Boundary terms in a cluster bound for the Hubbard model with correlated hopping on the hexagonal close-packed lattice at n = 1

Spin-½ electrons move on an infinite three-dimensional lattice with sites A and B in each cell. Each cell's bonds, with the far end's cell offset in brackets, are of two types:
  α: A–B, B–A(1,0,0), B–A(0,1,0), B–A(0,0,1), B–A(1,0,1), B–A(0,1,1)
  β: A–A(1,0,0), B–B(1,0,0), A–A(0,1,0), B–B(0,1,0), A–A(1,−1,0), B–B(1,−1,0)
Each site has twelve bonds.

  H = Σ_bonds [−t T_ij + κ(X_ij + X_ji)] + Σ_sites U d_i,

with T_ij = Σ_σ (c†_iσ c_jσ + h.c.), n_i = n_i↑ + n_i↓, d_i = n_i↑ n_i↓ and X_ij = Σ_σ (c†_iσ c_jσ + h.c.) n_i,−σ. Here t = 1, κ = 0.6 and U = 1. There is n = 1 electron per site, and e is the ground-state energy per site.

Take the cluster A011 B100 A101 B101 A111 A201, with sites numbered 1 to 6 in that order. Sites are named by position, so B100 is site B of cell (1,0,0). Which equalities between the means of equivalent operators raise its lower bound on e most, starting from equal weights?

Bounds are rounded outwards (lower ones down, upper ones up). Gaps and percentages come from the printed numbers.

Averaging a ground state over the lattice's symmetries keeps its energy and gives equivalent terms equal means. All sites are equivalent. So if a cluster operator h has the same total coefficient, for each type of term, as one cell of H − μ Σ n_i, then 2e − 2μ = ⟨h⟩, which is at least the lowest level λ of h over all sectors of particle number and Sᶻ. Each bound has its own best μ, and a cluster's means refer to a mixture of the lowest states of h with the right density. The cluster has the bonds α 23 25 26 34 45 46, β 13 15 35 36 56. Equal weights give
  h = −(T_23 + T_25 + T_26 + T_34 + T_45 + T_46) − 1.2(T_13 + T_15 + T_35 + T_36 + T_56) + (1/3)(d_1 + d_2 + d_3 + d_4 + d_5 + d_6) + 0.6(X_23 + X_25 + X_26 + X_32 + X_34 + X_43 + X_45 + X_46 + X_52 + X_54 + X_62 + X_64) + 0.72(X_13 + X_15 + X_31 + X_35 + X_36 + X_51 + X_53 + X_56 + X_63 + X_65) − μ[(1/3)(n_1 + n_2 + n_3 + n_4 + n_5 + n_6)],
and e ≥ −2.4077 at μ ≈ 2.21. The largest sector has 400 states. Some of the means that should agree are (uncertified)
  d_1 0.753, d_2 0.489, d_3 0.063, d_6 0.087;
  T_23 0.460, T_26 0.658;
  X_23 0.125, X_26 0.247, X_32 −0.003, X_62 0.065;
  T_13 0.561, T_35 0.754, T_36 0.679;
  X_13 0.366, X_31 0.032, X_35 0.086, X_36 0.065, X_63 0.080;
  n_1 1.679, n_2 1.262, n_3 0.583, n_6 0.633.

Upper bounds come from trial states. Uncorrelated sites, filled at random so as to minimize just the on-site terms, have energy 0. A Hartree–Fock state in a doubled cell (local spins up to 0.06, hardly any net spin, densities that differ by up to 1.04 on equivalent sites) gives e ≤ −0.8338. Separate rods holding 5/9 of the bonds, in matrix-product states of bond dimension 50, give e ≤ −0.6939. A gap is the distance from a lower bound to −0.8338, relative to the energy 0.8338 gained over the uncorrelated sites.

If operators F and G are equivalent in the lattice, a multiple of F − G may be added to h, and the best one forces ⟨F⟩ = ⟨G⟩. Below, operators are averaged over the permutations generated by (3 5) and (2 4). We write S_i for the spin at i, Y_ij = Σ_σ (c†_iσ c_jσ + h.c.)(n_i,−σ − n_j,−σ)² and R_kij = c†_k↑ c†_k↓ (c_i↓ c_j↑ + c_j↓ c_i↑) + h.c. For the five types of operator whose means disagree most, among simple ones on up to three orbitals, imposing just the most violated relation gives
  n_1 − n_3, with mean 1.096: e ≥ −2.2809;
  n_1 T_35 − n_3 T_15, with mean 0.963: e ≥ −2.3475;
  d_1 − d_3, with mean 0.690: e ≥ −2.3001;
  n_1 n_3 − n_3 n_5, with mean 0.627: e ≥ −2.3246;
  d_1 T_35 − d_3 T_15, with mean 0.543: e ≥ −2.3290.
Each step below makes such trials and keeps the best, reoptimizing all coefficients. An arrow is a translation, and ~ another symmetry.
step | F | G | their sites | ⟨F⟩, ⟨G⟩ before | both after | lower bound | its rise as a share of the starting gap
1 | n_1 | n_3 | A011 → A101 | 1.679, 0.583 | 0.778 | −2.2809 | 8.1%
2 | d_2 | d_3 | B100 ~ A101 | 0.620, 0.154 | 0.337 | −2.1768 | 6.6%
3 | n_3 T_26 | n_6 T_23 | A101 B100 A201 ~ A201 B100 A101 | 0.692, 0.289 | 0.488 | −2.1581 | 1.2%
4 | X_31 | X_35 | A101 A011 ~ A101 A111 | 0.089, −0.165 | −0.001 | −2.1307 | 1.7%
5 | d_6 | d_1 | A201 → A011 | 0.307, 0.141 | 0.229 | −2.1102 | 1.3%
6 | Y_35 | Y_13 | A101 A111 ~ A011 A101 | 0.404, 0.259 | 0.308 | −2.1030 | 0.5%
7 | n_1 T_35 | n_3 T_15 | A011 A101 A111 ~ A101 A011 A111 | 0.341, 0.213 | 0.269 | −2.0970 | 0.4%
8 | n_2 | n_6 | B100 ~ A201 | 1.041, 0.939 | 1.012 | −2.0936 | 0.2%
9 | S_1·S_3 | S_3·S_5 | A011 A101 ~ A101 A111 | −0.040, −0.112 | −0.060 | −2.0549 | 2.5%
10 | R_315 | R_135 | A101 A011 A111 ~ A011 A101 A111 | −0.063, −0.150 | −0.092 | −2.0502 | 0.3%
11 | n_3 d_2 | n_2 d_6 | A101 B100 ~ B100 A201 | 0.292, 0.210 | 0.265 | −2.0440 | 0.4%
12 | R_236 | R_235 | B100 A101 A201 ~ B100 A101 A111 | −0.149, −0.217 | −0.143 | −2.0413 | 0.2%
13 | n_3 T_26 | n_3 T_25 | A101 B100 A201 ~ A101 B100 A111 | 0.431, 0.377 | 0.417 | −2.0393 | 0.1%
14 | T_26 | T_23 | B100 A201 ~ B100 A101 | 0.417, 0.377 | 0.386 | −2.0377 | 0.1%
15 | X_32 | X_26 | A101 B100 ~ B100 A201 | 0.020, −0.031 | 0.013 | −2.0322 | 0.3%

At step 2 the largest mismatch, 0.901 between n_2 T_46 and n_2 T_34, would have gained 0.0215, against 0.1041 for the one kept. Steps 3, 6, 7, 9, 10, 11, 12 and 13 bring in operators that h did not contain. Rounded to three decimals, the final certificate, at μ = 2.312, adds to h
  0.881(n_1 − n_3) + 0.507(d_2 − d_3) − 0.023(n_3 T_26 − n_6 T_23) + 0.567(X_31 − X_35) + 0.72(d_6 − d_1) + 0.064(Y_35 − Y_13) − 0.038(n_1 T_35 − n_3 T_15) + 0.32(n_2 − n_6) + 2.377(S_1·S_3 − S_3·S_5) + 0.302(R_315 − R_135) + 0.101(n_3 d_2 − n_2 d_6) + 0.286(R_236 − R_235) + 0.113(n_3 T_26 − n_3 T_25) + 0.508(T_26 − T_23) + 0.436(X_32 − X_26).
With 0, 1, 2, … electrons the lowest levels are about 0.00, −5.27, −8.60, −8.688, −8.688, −8.688, −8.688, −8.689, −8.689, −8.56, −8.60, −7.77, −7.25. The proved minimum gives e ≥ [−8.6886 + 2.312 × 2]/2 = −2.0323. A separate certificate, not shown, has less rounded coefficients, and its own minimum over all particle numbers gives −2.0322.

Optimizing the weights of H's terms imposes 16 relations and gives −2.0775. Whole families, with P_ij = c†_i↑ c†_i↓ c_j↓ c_j↑ + h.c. and S_ij = ½ c†_i σ c_j + h.c. (σ being the Pauli matrices), add to that:
family | more relations | lower bound | share of that gap closed
+ S_i·S_j | 3 | −2.0370 | 3.3%
+ S_k·S_ij | 7 | −2.0432 | 2.8%
+ n_k S_i·S_j | 7 | −2.0518 | 2.1%
+ d_k S_i·S_j | 7 | −2.0636 | 1.1%
+ R_kij | 7 | −2.0716 | 0.5%
+ n_i d_j | 8 | −2.0746 | 0.2%
+ Y_ij | 3 | −2.0754 | 0.2%
+ P_ij | 3 | −2.0763 | 0.1%
+ d_i d_j | 3 | −2.0764 | 0.1%
+ n_i n_j | 3 | −2.0766 | 0.1%
+ d_k T_ij | 7 | −2.0767 | 0.1%
+ the families on up to two orbitals together | 24 | −2.0232 | 4.4%
+ the families on up to three orbitals together | 68 | −2.0081 | 5.6%
The first eight families' largest mismatches at the optimized weights are S_1·S_3 −0.037 against S_3·S_5 −0.106; S_1·S_35 −0.072 against S_3·S_15 −0.121; n_3 S_1·S_5 −0.029 against n_1 S_3·S_5 −0.087; d_3 S_1·S_5 −0.014 against d_1 S_3·S_5 −0.033; R_356 −0.152 against R_635 −0.202; n_3 d_1 0.292 against n_6 d_3 0.267; Y_36 0.308 against Y_13 0.270; P_36 0.197 against P_35 0.173.
The families n_k n_i n_j, n_k T_ij and X_ij, with ten relations in all, gain next to nothing alone and have no row. The last row took 4 s from a warm start, and the 15 chosen relations reach 94% of its gain over their starting point.

The gap 1.1743 of the best bound splits among the terms of H by the difference of their uncertified means:
term | coefficient per site | mean in the bound | in the best trial state | part of the gap
d_i | 1 | 0.3332 | 0.2988 | −0.0344
T_ij on α bonds | −3 | 0.3678 | 0.3717 | −0.0117
X_ij on α bonds | 3.6 | −0.0043 | 0.1767 | 0.6516
T_ij on β bonds | −3 | 0.2677 | 0.3347 | −0.2010
X_ij on β bonds | 3.6 | −0.1164 | 0.0974 | 0.7697
These approximate parts add up to 1.1742.

Result: −2.0081 ≤ e ≤ −0.8338, a gap of 141%. The lower bound comes from adding the families on up to three orbitals together, by a separate certificate that is not shown.